The one-dimensional soft-Coulomb model of [Li–H–H–H]²⁺

Four electrons on a continuous line repel by w(r) = 1/√(r² + 0.25), in atomic units. Fixed nuclei of charges 3, 1, 1 and 1 at x = −3.75, −1.25, 1.25 and 3.75 attract each with v(x) = −3/√((x + 3.75)² + 0.25) − 1/√((x + 1.25)² + 0.25) − 1/√((x − 1.25)² + 0.25) − 1/√((x − 3.75)² + 0.25). E is the lowest singlet, and E′ the second singlet. Nuclear repulsion is not included.

Bounds, including those on v and orbital energies, are rounded outwards (lower ones down, upper ones up). Gaps come from the printed numbers.

Cutting the line at ±11 with Neumann conditions can only lower E, and v ≥ −0.665 outside. With one, two, three or four electrons out there, their repulsion dropped and the rest bounded as below, the energy is at least −10.967 − 0.665 = −11.632, −8.643 − 2 × 0.665 = −9.973, −5.026 − 3 × 0.665 = −7.021 or −4 × 0.665 = −2.660. So a lower bound for |x| < 11 holds on the whole line, up to −11.632.

At the nuclei, v(−3.75) = −6 − 1/√6.5 − 1/√25.25 − 1/√56.5 = −6.724, v(−1.25) = −3/√6.5 − 2 − 1/√6.5 − 1/√25.25 = −3.768, v(1.25) = −3/√25.25 − 1/√6.5 − 2 − 1/√6.5 = −3.381 and v(3.75) = −3/√56.5 − 1/√25.25 − 1/√6.5 − 2 = −2.990. Inside the cuts, orbitals 1 to 5 have energies of at least −5.026, −3.167, −2.715, −2.498, −2.162. Dropping w gives E ≥ −2 × 5.026 − 2 × 3.167 = −16.386.

A preliminary trial state gives E ≤ −12.68. Bazley's inequality w ≥ P[P(w + c)⁻¹P]⁻¹P − c holds for any projection P and shift c > 0. If P keeps the orbital products with energy under the cutoff −12.68 + 6c, all others stay at or above −12.68, and a finite matrix gives the bound. Projected singly, the pairs in the orbitals (1,1,2,2), even or odd under exchange, would trade means for harmonic means:
pair | number | ⟨w⟩ | 1/⟨1/(w + 0.05)⟩ − 0.05
(1,1) even | 1 | 1.454 | 1.300
(1,2) odd | 3 | 0.667 − 0.074 ≈ 0.593 | 0.492
(1,2) even | 1 | 0.667 + 0.074 ≈ 0.741 | 0.537
(2,2) even | 1 | 0.987 | 0.691
First order is about −16.386 + 1.454 + 3 × 0.593 + 0.741 + 0.987 ≈ −11.425. The cutoff −12.38 keeps 81 singlets and gives −12.811. The best trial state's main configurations in the first eight orbitals have these uncertified weights.
orbitals | energy | in that matrix's lowest state | in the best trial state
(1,1,2,3) | −2 × 5.026 − 3.167 − 2.715 = −15.934 | 0.3654 | 0.3622
(1,1,2,4) | −2 × 5.026 − 3.167 − 2.498 = −15.717 | 0.2459 | 0.2416
(1,1,2,5) | −2 × 5.026 − 3.167 − 2.162 = −15.381 | 0.1457 | 0.1378
(1,1,3,3) | −2 × 5.026 − 2 × 2.715 = −15.482 | 0.0832 | 0.0860
(1,1,3,5) | −2 × 5.026 − 2.715 − 2.162 = −14.929 | 0.0633 | 0.0651
(1,1,2,2) | −2 × 5.026 − 2 × 3.167 = −16.386 | 0.0398 | 0.0394
(1,1,4,4) | −2 × 5.026 − 2 × 2.498 = −15.048 | 0.0207 | 0.0222
all others | – | 0.0360 | 0.0457

Rayleigh–Ritz with walls at ±11 gives upper bounds, and gaps are relative to w's effect, 3.69.
c | cutoff | Neumann states | lower | upper | gap | time
0.05 | −12.38 | 81 | −12.82 | −12.67 | 4.1% | 70 ms
0.3 | −10.88 | 235 | −12.757 | −12.691 | 1.8% | 0.12 s
0.7 | −8.48 | 977 | −12.725 | −12.700 | 0.68% | 0.56 s
So −12.725 ≤ E ≤ −12.700. Removing electrons in turn (the least spin is lowest, by Lieb–Mattis) leaves [Li–H–H–H]³⁺ in [−10.962, −10.950], costing 1.738 to 1.775, then [Li–H–H–H]⁴⁺ in [−8.64251, −8.64233], costing 2.30749 to 2.31967, then [Li–H–H–H]⁵⁺ in [−5.02523, −5.02522], costing 3.61710 to 3.61729.

The same method encloses the other state.
state | bound without w (inside the cuts) | main orbitals and weight | lower | upper | minus E
second singlet | −15.934 | (1,1,2,5), 31% | −12.451 | −12.426 | [0.249, 0.299]

Moving the four nuclei gives:
spacings | nuclear repulsion | that plus E | E′ − E (≥ 0 by definition)
1.5, 1.5, 1.5 | 5w(1.5) + 4w(3) + 3w(4.5) = 5.1401 | [−9.683, −9.658] | [0.578, 0.641]
2, 2, 2 | 5w(2) + 4w(4) + 3w(6) = 3.9159 | [−9.646, −9.608] | [0.374, 0.448]
2.5, 2.5, 2.5 | 5w(2.5) + 4w(5) + 3w(7.5) = 3.1563 | [−9.569, −9.543] | [0.249, 0.299]
3, 3, 3 | 5w(3) + 4w(6) + 3w(9) = 2.6412 | [−9.529, −9.488] | [0.136, 0.216]
4, 4, 4 | 5w(4) + 4w(8) + 3w(12) = 1.9892 | [−9.502, −9.422] | [0, 0.147]